Heat-bath dynamics of sequences of 5 letters with forbidden neighbours

Each site of an infinite chain holds one of a, b, c, d, e. There may be no string bd, be, cd, ce, db, dc, eb or ec. All allowed configurations have equal weight. At rate 1 each site is redrawn given all the others. Bound the generator's gap Δ in equilibrium.

All bounds are rounded outwards (lower ones down, upper ones up). The percentage width comes from the printed bounds, as does the percentage after “at least”, which is rounded down.

Minus the generator is H = Σhᵢ, with projectors hᵢ = 1 − (conditional average over site i). In each context, with a dot for that site, the odds of a:b:c:d:e are
1:1:1:1:1 in a·a
1:1:1:0:0 in a·b a·c b·a b·b b·c c·a c·b c·c
1:0:0:1:1 in a·d a·e d·a d·d d·e e·a e·d e·e
Elsewhere its value is forced.
The moves connect all fillings of 2 or more sites, so only constants are invariant.

Path coupling gives Δ ≥ κ if a one-site difference between two copies always heals faster, by κ, than it spreads. The same update rule extends to forbidden configurations, so the copies may pass through those. The difference heals at rate 1, and spreads at the total variation by which it shifts a neighbour's law. When the site beyond is a, b, c, d, e, that is:
difference | either side | worst total
a/b | 2/5, 0, 0, 2/3, 2/3 | 4/3
a/c | 2/5, 0, 0, 2/3, 2/3 | 4/3
a/d | 2/5, 2/3, 2/3, 0, 0 | 4/3
a/e | 2/5, 2/3, 2/3, 0, 0 | 4/3
b/c | 0, 0, 0, 0, 0 | 0
b/d | 2/3, 2/3, 2/3, 2/3, 2/3 | 4/3
b/e | 2/3, 2/3, 2/3, 2/3, 2/3 | 4/3
c/d | 2/3, 2/3, 2/3, 2/3, 2/3 | 4/3
c/e | 2/3, 2/3, 2/3, 2/3, 2/3 | 4/3
d/e | 0, 0, 0, 0, 0 | 0
So κ = 1 − 4/3 = −1/3, which fails.

H² is H plus anticommutators, and only nearby ones can be negative. They obey {hᵢ,hⱼ} ≥ −c(hᵢ + hⱼ), with c the largest canonical correlation below 1 between the two sites, given the rest. The leading cases, one for each nonzero value:
context | joint weights | c²
a··a | [[1,1,1,1,1], [1,1,1,0,0], [1,1,1,0,0], [1,0,0,1,1], [1,0,0,1,1]] | (225x − 4)(9x − 4) = 0, x = 4/9
a··b | [[1,1,1,0,0], [1,1,1,0,0], [1,1,1,0,0], [1,0,0,0,0], [1,0,0,0,0]] | 4/15
So c ≤ 2/3: H² ≥ (1 − 2c)H has coefficient −1/3 and fails.

The transfer matrix on a, b, c, d, e is [[1,1,1,1,1], [1,1,1,0,0], [1,1,1,0,0], [1,0,0,1,1], [1,0,0,1,1]]. From x²(x − 2)(x² − 3x − 2) = 0 its top eigenvalue is (3 + √17)/2, with eigenvector (1, 0.6404, 0.6404, 0.6404, 0.6404). Unrounded, these give P(a) = 0.379, P(b) = 0.155, P(c) = 0.155, P(d) = 0.155, P(e) = 0.155, which add up to 1 before rounding.

Upper bounds. A test function Σₓe^(ikx)uₓ gives Δ ≤ f/S, its Dirichlet form over its variance, per site. Below, [w] is 1 where the string w occurs and 0 elsewhere. For u = [b] − [d] at k = 0, f sums probability × rate × |change|² over one direction of each move that contributes: a(b→a)a 0.0299 × 1/5 × 1; a(b→a)b 0.0191 × 1/3 × 1; a(b→a)c 0.0191 × 1/3 × 1; a(c→b)a 0.0299 × 1/5 × 1; a(c→b)b 0.0191 × 1/3 × 1; a(c→b)c 0.0191 × 1/3 × 1; a(d→a)a 0.0299 × 1/5 × 1; a(d→a)d 0.0191 × 1/3 × 1; a(d→a)e 0.0191 × 1/3 × 1; a(d→b)a 0.0299 × 1/5 × 4; a(d→c)a 0.0299 × 1/5 × 1; a(e→b)a 0.0299 × 1/5 × 1; a(e→d)a 0.0299 × 1/5 × 1; a(e→d)d 0.0191 × 1/3 × 1; a(e→d)e 0.0191 × 1/3 × 1; b(b→a) 0.0436 × 1/3 × 1; b(c→b) 0.0436 × 1/3 × 1; c(b→a) 0.0436 × 1/3 × 1; c(c→b) 0.0436 × 1/3 × 1; d(d→a) 0.0436 × 1/3 × 1; d(e→d) 0.0436 × 1/3 × 1; e(d→a) 0.0436 × 1/3 × 1; e(e→d) 0.0436 × 1/3 × 1. S is the Fourier sum of the covariances at all distances, and both come from unrounded values. The best few distinct bounds from each length of string, with k the best multiple of π/2 or π/3 for each u:
u | mean | covariance at distance 0, 1, … | k | S | f | Δ ≤
[a] | 0.379 | 0.235, −0.0371, 0.00585 | π | 0.323 | 0.191 | 0.592
[b] | 0.155 | 0.131, 0.0195, 0.0126 | 0 | 0.2267 | 0.1075 | 0.475
[a] − [b] | 0.223 | 0.484, −0.0362, 0.0214 | π | 0.594 | 0.394 | 0.664
[b] − [d] | 0 | 0.311, 0.0872, 0.0490 | 0 | 0.708 | 0.227 | 0.321
[bb] | 0.0436 | 0.0417, 0.0103, 0.00154 | 0 | 0.0699 | 0.0745 | 1.07
[bc] | 0.0436 | 0.0417, −0.00190, 0.00154 | 0 | 0.0454 | 0.0500 | 1.11
Optimizing u on 2, 3, 4 sites (12, 44, 156 parameters, 0.1 s) gives Δ ≤ 0.128, 0.118, 0.117 at k = 0.

Lower bounds. Let εₘ be the least nonzero level of m consecutive terms with the worst fixed boundary. Terms more than 1 apart commute, so their products are ≥ 0, and ‖h‖ ≤ 1. Squaring the block and adding its translates, as Knabe did, then gives Δ ≥ (mεₘ − 1)/(m − 1), which no length below makes positive. A semidefinite program also finds a γ for which H² − γH splits into positive m-term pieces and positive distant products, so Δ ≥ γ.
m | largest matrix | εₘ ≥ | that boundary | unknowns in the program | γ | seconds
2 | 17 | 1/3 | a…a | 58 | fails (≈ −0.33) | 0.06
3 | 61 | 0.2399 | a…a | 944 | 0.0680 | 1
4 | 217 | 0.1952 | a…a | – | not run | 0.1

So 0.0680 ≤ Δ ≤ 0.117, a width of 42% of the upper bound. The level ε₄ exceeds Δ by at least 66%.